Contact forces on a line: energy bounds for AAABC with masses 2 : 1 : 6

Particles on a continuous line, at zero total momentum, have H = Σpᵢ²/2mᵢ − Σgᵢⱼ δ(xᵢ − xⱼ), with ħ = 1, masses m_A = 2, m_B = 1 and m_C = 6, and couplings g_AA = 0, g_AB = 4, g_AC = 1 and g_BC = 3. Like particles are bosons. Bound the bottom E of the spectrum of AAABC, and test its stability.

Bounds given as decimals are rounded outwards (lower ones down, upper ones up), and decimal values of ε down. Percentages come from the printed numbers.

Pairs. If the kinetic energy is shared out as Σaᵢⱼpᵢⱼ², with pᵢⱼ conjugate to xᵢ − xⱼ, each attractive pair contributes at least −g²/4a. With μ the reduced mass, the naive a = 1/(8μ) drops the pairs' overall motion, and Hall and Post's a = (mᵢ + mⱼ)/(2μΣm) does not. Their optimized version also mixes spectators' momenta into each pᵢⱼ (particles are numbered alphabetically). Percentages are gaps to the best upper bound, relative to its size.
The attractive pairs AB, AC and BC get a = (3/16, 1/12, 7/48) and E ≥ 3 × (−64/3) + 3 × (−3) − 108/7 = −619/7 (164%), or a = (9/52, 8/39, 49/156) and E ≥ 3 × (−208/9) + 3 × (−39/32) − 351/49 ≥ −80.16 (139%). With p₁₄ = (p₁ − p₄)/2 − (8/59)(p₂ + p₃) − (9/118)p₅, p₁₅ = (p₁ − p₅)/2 − (4/17)(p₂ + p₃) − (1/6)p₄ and p₄₅ = (p₄ − p₅)/2 − (2/21)(p₁ + p₂ + p₃), the shares can be a = (0.4710, 0.1100, 0.2929), rounded down, and E ≥ −39.98 (19%).

Orderings. Cut space into the orderings of the particles, and split each contact's g into shares y and y′ for the two orderings that meet there. In one ordering, give the particles numbers u that step up by y from left to right. Completing the squares |∂ᵢΨ + 2mᵢuᵢΨ|², with Σmu shifted to 0, absorbs those shares and leaves the energy ε = −2[Σmu² − (Σmu)²/Σm], so E ≥ min ε. One choice is y = g/2. Another is Barta's, 2mᵢuᵢ = −∂ᵢ ln ψ for ψ = exp(−Σκᵢⱼ|xᵢ − xⱼ|) with κ = μg, and then ε is ψ's local energy. Mirror images are counted together.
Here κ = 0 (AA), 8/3 (AB), 3/2 (AC) and 18/7 (BC).
ordering | ε for y = g/2 | 2mu from ψ | its ε
AAABC | −957/13 | −25/6, −25/6, −25/6, 38/7, 99/14 | −31.93
AAACB | −93/13 | −25/6, −25/6, −25/6, 27/14, 74/7 | −1661/24
AABAC | −1357/13 | −25/6, −25/6, 2/21, 7/6, 99/14 | −13.20
AABCA | −925/13 | −25/6, −25/6, 2/21, 57/14, 25/6 | −14.41
AACAB | −197/13 | −25/6, −25/6, −15/14, −7/6, 74/7 | −65.00
AACBA | −49 | −25/6, −25/6, −15/14, 110/21, 25/6 | −26.84
ABAAC | −877/13 | −25/6, −110/21, 7/6, 7/6, 99/14 | −22.91
ABACA | −977/13 | −25/6, −110/21, 7/6, 57/14, 25/6 | −24.13
ACAAB | −177/13 | −25/6, −57/14, −7/6, −7/6, 74/7 | −62.28
BAAAC | −141/13 | −74/7, 7/6, 7/6, 7/6, 99/14 | −61.07
Halving is limited by AABAC, where u = (0, 0, 2, 4, 9/2) and E ≥ −2[315/2 − 37²/13] = −1357/13 (211%). Barta's choice is limited by AAACB, and gives E ≥ −1661/24 (106%).

Best shares. Maximizing min ε, with y + y′ ≥ g at each contact, is a convex problem, whose solution is rounded here. The last column compares its multipliers with the orderings' probabilities in the best one-term trial state, each rounded so that they add up to 1.
ordering | y | ε | probability
AAABC | 0, 0, 2.74, −0.47 | −35.68 | 0.062 / 0.069
AAACB | 0, 0, 1.03, 3.47 | −35.69 | 0.102 / 0.073
AABAC | 0, 1.27, 1.26, 0.07 | −35.97 | 0.065 / 0.089
AABCA | 0, 1.4, 0.86, 0.93 | −35.86 | 0.115 / 0.144
AACAB | 0, 0.79, −0.03, 3.96 | −35.81 | 0.136 / 0.095
AACBA | 0, 1.03, 2.14, 0.04 | −35.79 | 0.132 / 0.144
ABAAC | −0.14, 2.73, 0, 0.22 | −35.64 | 0.069 / 0.089
ABACA | −0.04, 2.6, −0.03, 0.78 | −35.70 | 0.121 / 0.144
ACAAB | 0.6, 0.21, 0, 4.04 | −35.59 | 0.127 / 0.094
BAAAC | 4.14, 0, 0, 0.4 | −35.74 | 0.071 / 0.059
So E ≥ −35.97, and with six decimals in y, E ≥ −35.75 (6.6%, 0.1 s).

Upper bounds. The state exp(−Σ c × gap between neighbours) is continuous if each rate c depends only on the two groups that the gap separates, and an ordering then has weight Π1/c, as does its mirror image.
Barta's ψ has c = 25/6 (A|AABC), 74/7 (B|AAAC), 99/14 (C|AAAB), 25/3 (AA|ABC), 395/42 (AB|AAC), 173/21 (AC|AAB) and 25/2 (BC|AAA), and the weighted mean of its unrounded ε gives E ≤ −30.64. Rates (5.6, 8.5, 9, 10, 10, 10, 13) give −33.12, and a sum of six such terms gives −33.53 (5.8 s).

Result. The same method bounds the fragments, whose energies are the break-up thresholds. For the whole cluster, −35.75 ≤ E ≤ −33.53. The thresholds obey E(AABC) ≥ −24.06, E(AAAB) ≥ −20.02, E(ABC) + E(AA) ≥ −13.28 and E(AAB) + E(AC) ≥ −12.98, and the rest are no lower than the last, so AAABC is stable by at least 9.4.